Bounds on the charge dispersion of a superconducting island with Josephson energy −8 cos φ + 3 cos 4φ

A superconducting island has H = 4(n − g)² + V in units of its charging energy e²/2C, with V = −8 cos φ + 3 cos 4φ. The phase φ has period 2π, and n = −i d/dφ counts Cooper pairs, with no cut-off. The offset charge is g. Bound the charge dispersion, Δ, which is the ground energy at g = ½ minus that at g = 0.

Bounds, including derived ones, are rounded outwards (lower ones down, upper ones up). The relative width of Δ's interval comes from the printed numbers.

Gauging g away makes ψ periodic at g = 0 and antiperiodic at g = ½. Let E₀ be the lowest periodic level, and E₊ and E₋ the lowest even and odd antiperiodic ones, so that Δ = min(E₊, E₋) − E₀. In z = cos φ, V = 24z⁴ − 24z² − 8z + 3. Each of these states has the sign of a known function G, so μₜ = ∫zᵗ Gψ dφ are moments of a positive measure (Handy and Bessis). Write (H − E)Gh = GR, with primes for d/dz. Then ∫GRψ = 0 for h = zᵗ is their recursion, and their Hankel minors are nonnegative.
For E₀, with G = 1 and μ₀ = 1:
  R = (4z² − 4)h″ + 4zh′ + (24z⁴ − 24z² − 8z + 3 − E)h
  24μₜ₊₄ − 24μₜ₊₂ − 8μₜ₊₁ + [(4t² + 3) − E]μₜ − 4t(t − 1)μₜ₋₂ = 0
  μ₄ = (−3 + E + 8μ₁ + 24μ₂)/24
  μ₅ = (−7μ₁ + Eμ₁ + 8μ₂ + 24μ₃)/24
  μ₆ = (5 + E + 8μ₁ + 5μ₂ + Eμ₂ + 8μ₃)/24
  μ₂μ₄ − μ₃² = (−3μ₂ + Eμ₂ + 8μ₁μ₂ + 24μ₂² − 24μ₃²)/24 ≥ 0
For E₊, with G = cos(φ/2) and μ₀ = 1:
  R = (4z² − 4)h″ + (8z − 4)h′ + (24z⁴ − 24z² − 8z + 4 − E)h
  24μₜ₊₄ − 24μₜ₊₂ − 8μₜ₊₁ + [4(t² + t + 1) − E]μₜ − 4tμₜ₋₁ − 4t(t − 1)μₜ₋₂ = 0
  μ₄ = (−4 + E + 8μ₁ + 24μ₂)/24
  μ₅ = (4 − 12μ₁ + Eμ₁ + 8μ₂ + 24μ₃)/24
  μ₆ = (4 + E + 16μ₁ − 4μ₂ + Eμ₂ + 8μ₃)/24
  μ₂μ₄ − μ₃² = (−4μ₂ + Eμ₂ + 8μ₁μ₂ + 24μ₂² − 24μ₃²)/24 ≥ 0
For E₋, with G = sin(φ/2) and μ₀ = 1:
  R = (4z² − 4)h″ + (8z + 4)h′ + (24z⁴ − 24z² − 8z + 4 − E)h
  24μₜ₊₄ − 24μₜ₊₂ − 8μₜ₊₁ + [4(t² + t + 1) − E]μₜ + 4tμₜ₋₁ − 4t(t − 1)μₜ₋₂ = 0
  μ₄ = (−4 + E + 8μ₁ + 24μ₂)/24
  μ₅ = (−4 − 12μ₁ + Eμ₁ + 8μ₂ + 24μ₃)/24
  μ₆ = (4 + E − 4μ₂ + Eμ₂ + 8μ₃)/24
  μ₂μ₄ − μ₃² = (−4μ₂ + Eμ₂ + 8μ₁μ₂ + 24μ₂² − 24μ₃²)/24 ≥ 0

An h with R > 0 contradicts this, and so excludes E. For G = 1 and E = −4.23,
  h = z⁶ + 5z⁵ + 5z⁴ − 4.5z³ − 12.7z² − 18.5z − 13.1
  h′ = 6z⁵ + 25z⁴ + 20z³ − 13.5z² − 25.4z − 18.5
  h″ = 30z⁴ + 100z³ + 60z² − 27z − 25.4
  R = 24z¹⁰ + 120z⁹ + 96z⁸ − 236z⁷ − 313.57z⁶ + 160.15z⁵ + 262.55z⁴ − 48.935z³ − 72.621z² + 5.045z + 6.887
R is positive for −1 < z < 1, with minimum 0.13 at z ≈ 0.930. Here h < 0, so the local energy E + R/h is below E, and E₀ < −4.23.
For G = cos(φ/2) and E = −4.3,
  h = z⁸ − 2.4z⁶ − 4z⁵ − 5.2z⁴ + 1.8z³ + 10.88z² + 17.2z + 18.86
  h′ = 8z⁷ − 14.4z⁵ − 20z⁴ − 20.8z³ + 5.4z² + 21.76z + 17.2
  h″ = 56z⁶ − 72z⁴ − 80z³ − 62.4z² + 10.8z + 21.76
  R = 24z¹² − 81.6z¹⁰ − 104z⁹ + 229.1z⁸ + 126.4z⁷ − 229.2z⁶ − 44.4z⁵ + 85.96z⁴ + 4.7z³ − 10.816z² − 0.76z + 0.698
R is positive for −1 < z < 1, with minimum 0.024 at z ≈ 0.802. As h > 0 too, the local energy E + R/h exceeds E, and E₊ > −4.3 (Barta).
The table has the best bounds found as more moments are used, each with an exactly checked h. Diagonalization guides the search for E.

moments up to | E₀ | E₊ | E₋ | Δ | seconds
z⁴ | [−9.0, 11.1] | [−8.0, 12.1] | [−8.0, 12.1] | ≤ 21.1 | 0.1
z⁶ | [−7.1, −1.5] | [−7.1, −1.4] | [−0.8, 5.6] | ≤ 5.7 | 0.1
z⁸ | [−5.1, −3.1] | [−4.69, −3.90] | [1.0, 3.8] | ≤ 1.2 | 0.2
z¹⁰ | [−4.38, −4.25] | [−4.36, −4.23] | [1.95, 2.12] | ≤ 0.15 | 0.2
z¹² | [−4.329, −4.301] | [−4.2972, −4.287] | [2.014, 2.047] | [0.0038, 0.0420] | 0.2
z¹⁶ | [−4.31474, −4.31460] | [−4.292884, −4.292845] | [2.03212, 2.03227] | [0.021716, 0.021895] | 0.3
z²⁰ | [−4.31466876, −4.31466848] | [−4.29286300, −4.29286291] | [2.03218882, 2.03218910] | [0.02180548, 0.02180585] | 0.5

The last interval for Δ has a width of 1.7×10⁻⁵ times its midpoint. At g = ½ the ground state is even about φ = 0 in this gauge, and the first excitation energy lies in [6.32505173, 6.32505210].

The same method gives Δ as the capacitance is scaled, with V and the unit of energy kept.

factor | Δ
0.5 | [0.247057, 0.247096]
1 | [0.02180548, 0.02180585]
2 | [0.00076019, 0.00076083]
3 | [0.000062138, 0.000062164]